A one-dimensional cluster ABCD with contact forces

The real line holds one particle A of mass 3, one particle B of mass 1, one particle C of mass 3 and one particle D of mass 3. H = Σpᵢ²/2mᵢ + Σgᵢⱼδ(xᵢ − xⱼ) over six pairs (ħ = 1), where g(AB) = −2, g(AC) = −2, g(AD) = −4, g(BC) = 2, g(BD) = −1 and g(CD) = −2. Is ABCD stable, and where is the bottom E of its spectrum?

Decimal bounds, including those on the margin of stability, are rounded outwards (lower ones down, upper ones up). Percentages come from the printed bounds.

A pair of reduced mass μ has the cusp exp(−κ|x|), with κ = −μg: κ(AB) = 2 × 3/4 = 3/2, κ(AC) = 2 × 3/2 = 3, κ(AD) = 4 × 3/2 = 6, κ(BC) = −2 × 3/4 = −3/2, κ(BD) = 1 × 3/4 = 3/4 and κ(CD) = 2 × 3/2 = 3. So AB is bound at −½ × 3/2 × 2 = −3/2, AC is bound at −½ × 3 × 2 = −3, AD is bound at −½ × 6 × 4 = −12, BD is bound at −½ × 3/4 × 1 = −3/8 and CD is bound at −½ × 3 × 2 = −3.

Hall–Post: the internal kinetic energy is the sum of the pairs' relative ones with weights (mᵢ + mⱼ)/10, and each weight divides that pair's energy. Dropping the BC repulsion leaves E ≥ −(3/2)/(2/5) − 3/(3/5) − 12/(3/5) − (3/8)/(2/5) − 3/(3/5) = −555/16 = −34.6875.

Barta: E is at least the least Hψ/ψ of any positive ψ. The product ψ of the six cusps cancels every δ, and decays in each gap at the rate a = Σκ of the pairs spanning it. With vᵢ = −∂ᵢ ln ψ/mᵢ, the twelve orderings up to reflection have
ordering | a | v | Hψ/ψ = −Σ½mv² | probability, rounded to sum to 1
ABCD | 21/2, 33/4, 39/4 | −7/2, 9/4, −1/2, 13/4 | −297/8 | 0.0082
ABDC | 21/2, 33/4, 9/2 | −7/2, 9/4, 5/4, 3/2 | −213/8 | 0.0178
ACBD | 21/2, 9, 39/4 | −7/2, 1/2, −3/4, 13/4 | −279/8 | 0.0075
ACDB | 21/2, 9, 3/4 | −7/2, 1/2, 11/4, 3/4 | −243/8 | 0.0978
ADBC | 21/2, 33/4, 9/2 | −7/2, 3/4, 15/4, 3/2 | −237/8 | 0.0178
ADCB | 21/2, 33/4, 3/4 | −7/2, 3/4, 5/2, 3/4 | −231/8 | 0.1067
BACD | 3/4, 33/4, 39/4 | −3/4, −5/2, −1/2, 13/4 | −207/8 | 0.1150
BADC | 3/4, 33/4, 9/2 | −3/4, −5/2, 5/4, 3/2 | −123/8 | 0.2491
BCAD | 3/4, 33/4, 39/4 | −3/4, −5/2, −1/2, 13/4 | −207/8 | 0.1150
BDAC | 3/4, 9, 9/2 | −3/4, −11/4, 3/2, 3/2 | −147/8 | 0.2283
CABD | 9/2, 9, 39/4 | −3/2, −3/2, −3/4, 13/4 | −183/8 | 0.0176
CBAD | 9/2, 33/4, 39/4 | −3/2, −15/4, −1/2, 13/4 | −213/8 | 0.0192
The least value, in ABCD, proves E ≥ −297/8 = −37.1250. The probabilities go as 1/Πa, and averaging with their unrounded values gives E ≤ −49341/2192 ≤ −22.5095.

The v need not be a gradient. Squaring ∂ᵢ + mᵢvᵢ proves E ≥ −max Σ½mv² whenever the separation speeds of two neighbours, before and after their exchange, add up to at least −2g: 4 for AB, 4 for AC, 8 for AD, −4 for BC, 2 for BD and 4 for CD. The optimum rounds to this, with v reversed and negated in mirror images.
ordering | v | Σ½mv²
ABCD | −2.72, 2.29, −0.55, 2.52 | 23.699
ABDC | −3.27, 1.59, 0.91, 1.84 | 23.62395
ACBD | −2.87, 0.44, −0.72, 2.68 | 23.67855
ACDB | −2.93, −0.06, 2.59, 1.19 | 23.65295
ADBC | −3.1, 0.92, 3.6, 0.99 | 23.63475
ADCB | −3.22, 0.8, 2.15, 0.76 | 23.73515
BACD | −1.51, −2.52, 0.09, 2.94 | 23.6432
BADC | −1.95, −2.81, 1.15, 2.3 | 23.66415
BCAD | −0.78, −2.17, −0.78, 3.2 | 23.64015
BDAC | −1.66, −2.89, 1.15, 2.28 | 23.6873
CABD | −1.95, −1.26, −0.01, 3.22 | 23.6378
CBAD | −1.02, −3.63, −0.88, 3.1 | 23.72565
In BDAC, for instance, BD has −1.23 + 3.23 = 2 with DBAC, DA has 4.04 + 3.96 = 8 with BADC and AC has 1.13 + 2.87 = 4 with BDCA. Hence E ≥ −23.73515.

For an upper bound, let the rate in a gap depend freely on the two groups that it separates: a = 9.8 for A–BCD, 1.2 for B–ACD, 5.9 for C–ABD, 9.5 for D–ABC, 9.1 for AB–CD, 9.5 for AC–BD and 7.9 for AD–BC.
ordering | probability | v | Σ½mv² | contacts Σga
ABCD | 0.0145 | −49/15, 0.7, −2/15, 19/6 | 31.32 | −19.6 + 18.2 − 19 = −20.4
ABDC | 0.0234 | −49/15, 0.7, 16/15, 59/30 | 23.76 | −19.6 − 9.1 − 11.8 = −40.5
ACBD | 0.0139 | −49/15, 0.1, 0, 19/6 | 31.06 | −19.6 + 19 − 9.5 = −10.1
ACDB | 0.1100 | −49/15, 0.1, 83/30, 1.2 | 28.22 | −19.6 − 19 − 1.2 = −39.8
ADBC | 0.0269 | −49/15, 19/30, 2, 59/30 | 24.41 | −39.2 − 7.9 + 11.8 = −35.3
ADCB | 0.1323 | −49/15, 19/30, 67/30, 1.2 | 24.81 | −39.2 − 15.8 + 2.4 = −52.6
BACD | 0.1184 | −1.2, −79/30, −2/15, 19/6 | 26.19 | −2.4 − 18.2 − 19 = −39.6
BADC | 0.1907 | −1.2, −79/30, 16/15, 59/30 | 18.63 | −2.4 − 36.4 − 11.8 = −50.6
BCAD | 0.1364 | −1.2, −67/30, −8/15, 19/6 | 23.67 | 2.4 − 15.8 − 38 = −51.4
BDAC | 0.1827 | −1.2, −83/30, 1.2, 59/30 | 20.16 | −1.2 − 38 − 11.8 = −51
CABD | 0.0231 | −59/30, −1.2, 0, 19/6 | 23.00 | −11.8 − 19 − 9.5 = −40.3
CBAD | 0.0277 | −59/30, −2, −8/15, 19/6 | 23.27 | 11.8 − 15.8 − 38 = −42
The unrounded entries give E ≤ −23.2041, and sums of 3, 8 and 24 such functions give −23.3009, −23.3687 and −23.3873 (0.79 s).

Against E ≤ −23.3873, relative gaps are 48% for Hall–Post, 59% for Barta and 1.2% for the unrounded v, whose bound is −23.6711 (20 ms). Dropping the BC repulsion lowers that to −26.047. Uncertified, the optimum's multipliers (and the trial state) give probability 0.150 (0.173) to BADC, 0.151 (0.170) to BDAC and 0.147 (0.144) to BCAD, the trial state's three likeliest orderings, while ⟨δ⟩ is 1.44 (1.27) for AB, 4.51 (4.58) for AC, 6.64 (6.62) for AD, 0.71 (0.84) for BC, 1.27 (1.18) for BD and 4.52 (4.58) for CD.

The same bound on the fragments gives thresholds of at least −22.5979 for B + ACD, at least −15.2866 for C + ABD, −12 for AD + BC, −9/2 for AB + CD, at least −3.6938 for D + ABC, −27/8 for AC + BD and at least −3.0061 for A + BCD. So ABCD is stable, by at least 0.7894, or about 3.4% of |E|.